A correlation in the repulsive lattice gas on a two-dimensional net with coordination 4 and 6

The infinite net has sites A, B and C in each cell (x,y). The bonds are A–A(0,1), A–B, A–C(1,−1), B–B(0,1), B–C, B–C(−1,0), B–C(0,−1), C–C(0,1) and their translates, where a bare letter means cell 0. Each site holds n = 0 or 1 particles. The Boltzmann weight has a factor (3/5)^(nᵢnⱼ) for each bond and 2^nᵢ for each site. Bound ⟨nᵢnⱼ⟩ on sites B and B(0,1), averaged over the lattice's symmetries, in any periodic Gibbs state.

Bounds are rounded outwards (lower ones down, upper ones up), and the gaps between them come from the printed numbers.

Averaging over lattice symmetries keeps a state Gibbs. In a Gibbs state any finite set of free sites has Boltzmann probabilities given its boundary (the Dobrushin–Lanford–Ruelle equations), but the boundary's distribution is unknown. So any quantity's average lies between its least and greatest conditional mean, and terms that average to zero by symmetry may be added to it first. The tables give these conditional means, with one boundary state for each distinct row of means, and in each ⟨X⟩ is the wanted average.

Let site 0 = B be free, with the boundary 1 = A, 2 = B(0,1), 3 = B(0,−1), 4 = C, 5 = C(−1,0), 6 = C(0,−1). Take X = (n₀n₂ + n₀n₃)/2, Y = (n₂ + n₃)/2, V = (n₄ + n₆)/2 and W = n₀. By symmetry ⟨Y⟩ = ⟨V⟩ and ⟨W⟩ = ⟨Y⟩.
boundary | odds 0:1 | X | Y | V | W | X − (1/59)(Y − V) + (1/16)(W − Y) | X − (3/20)(Y − V) + (3/25)(W − Y)
000000 | 1:2 | 0 | 0 | 0 | 2/3 | 0.042 | 0.080
000001 | 5:6 | 0 | 0 | 1/2 | 6/11 | 0.043 | 0.140
000010 | 5:6 | 0 | 0 | 0 | 6/11 | 0.034 | 0.065
000011 | 25:18 | 0 | 0 | 1/2 | 18/43 | 0.035 | 0.125
000101 | 25:18 | 0 | 0 | 1 | 18/43 | 0.043 | 0.200
000111 | 125:54 | 0 | 0 | 1 | 54/179 | 0.036 | 0.186
001000 | 5:6 | 3/11 | 1/2 | 0 | 6/11 | 0.267 | 447/2200
001001 | 25:18 | 9/43 | 1/2 | 1/2 | 18/43 | 0.204 | 0.200
001010 | 25:18 | 9/43 | 1/2 | 0 | 18/43 | 0.196 | 0.125
001011 | 125:54 | 27/179 | 1/2 | 1/2 | 54/179 | 0.138 | 0.127
001101 | 125:54 | 27/179 | 1/2 | 1 | 54/179 | 0.147 | 0.202
001111 | 625:162 | 81/787 | 1/2 | 1 | 162/787 | 0.093 | 0.143
011000 | 25:18 | 18/43 | 1 | 0 | 18/43 | 0.365 | 0.199
011001 | 125:54 | 54/179 | 1 | 1/2 | 54/179 | 0.250 | 0.143
011010 | 125:54 | 54/179 | 1 | 0 | 54/179 | 0.241 | 0.068
011011 | 625:162 | 162/787 | 1 | 1/2 | 162/787 | 0.148 | 0.036
011101 | 625:162 | 162/787 | 1 | 1 | 162/787 | 0.156 | 0.111
011111 | 3125:486 | 0.135 | 1 | 1 | 0.135 | 0.081 | 0.031
100010 | 25:18 | 0 | 0 | 0 | 18/43 | 9/344 | 0.050
100011 | 125:54 | 0 | 0 | 1/2 | 54/179 | 0.027 | 0.111
100111 | 625:162 | 0 | 0 | 1 | 162/787 | 0.030 | 0.175
101010 | 125:54 | 27/179 | 1/2 | 0 | 54/179 | 0.130 | 0.052
101011 | 625:162 | 81/787 | 1/2 | 1/2 | 162/787 | 0.085 | 0.068
101111 | 3125:486 | 0.067 | 1/2 | 1 | 0.135 | 0.053 | 0.098
111010 | 625:162 | 162/787 | 1 | 0 | 162/787 | 0.139 | −0.039
111011 | 3125:486 | 0.135 | 1 | 1/2 | 0.135 | 0.072 | −0.044
111111 | 15625:1458 | 0.0853 | 1 | 1 | 0.0853 | 0.028 | −0.024
X − (1/59)(Y − V) + (1/16)(W − Y) is least at 100010, so ⟨X⟩ ≥ 9/344. X − (3/20)(Y − V) + (3/25)(W − Y) is greatest at 001000, so ⟨X⟩ ≤ 447/2200.

Using every such identity gives a linear program for the boundary states' probabilities. Each row below adds one set of free sites, which replaces any that it contains. Gaps are relative to |⟨nᵢnⱼ⟩|, which is 0.121 at the Monte Carlo estimate.
region added | unknowns | ⟨nᵢnⱼ⟩ ≥ | ⟨nᵢnⱼ⟩ ≤ | gap | time
each single site | 49 | 0.061 | 0.166 | 87% | 0.02 s
A, A(0,1) | 64 | 0.073 | 0.158 | 70% | 0.02 s
A, B | 168 | 0.075 | 0.154 | 65% | 0.04 s
C(0,−1), B | 304 | 0.076 | 0.147 | 59% | 0.1 s
A, A(0,1), A(0,2) | 364 | 0.076 | 0.146 | 58% | 0.1 s
A, B, A(0,1) | 732 | 0.082 | 0.145 | 52% | 0.8 s
A, A(0,1), A(0,2), A(0,3) | 936 | 0.082 | 0.145 | 52% | 1 s
A, A(0,1), A(0,2), A(0,3), A(0,4) | 1,752 | 0.083 | 0.145 | 51% | 9 s

In row 6, the range is [0.000, 0.507] from one region and its own symmetries alone, [0.053, 0.199] with identities between single sites and [0.079, 0.146] with those between pairs. The largest shifts, in total variation, that each neighbour alone can cause in a site's distribution sum to as much as 6×60/473 ≈ 0.761, so Dobrushin's criterion proves the Gibbs state unique. With the weight (3/5)^(nᵢnⱼ) changed to w^(nᵢnⱼ), row 6 gives [0.007, 0.046] at w = 1/4, [0.024, 0.082] at w = 2/5, [0.171, 0.219] at w = 3/4 and [0.245, 0.278] at w = 5/6.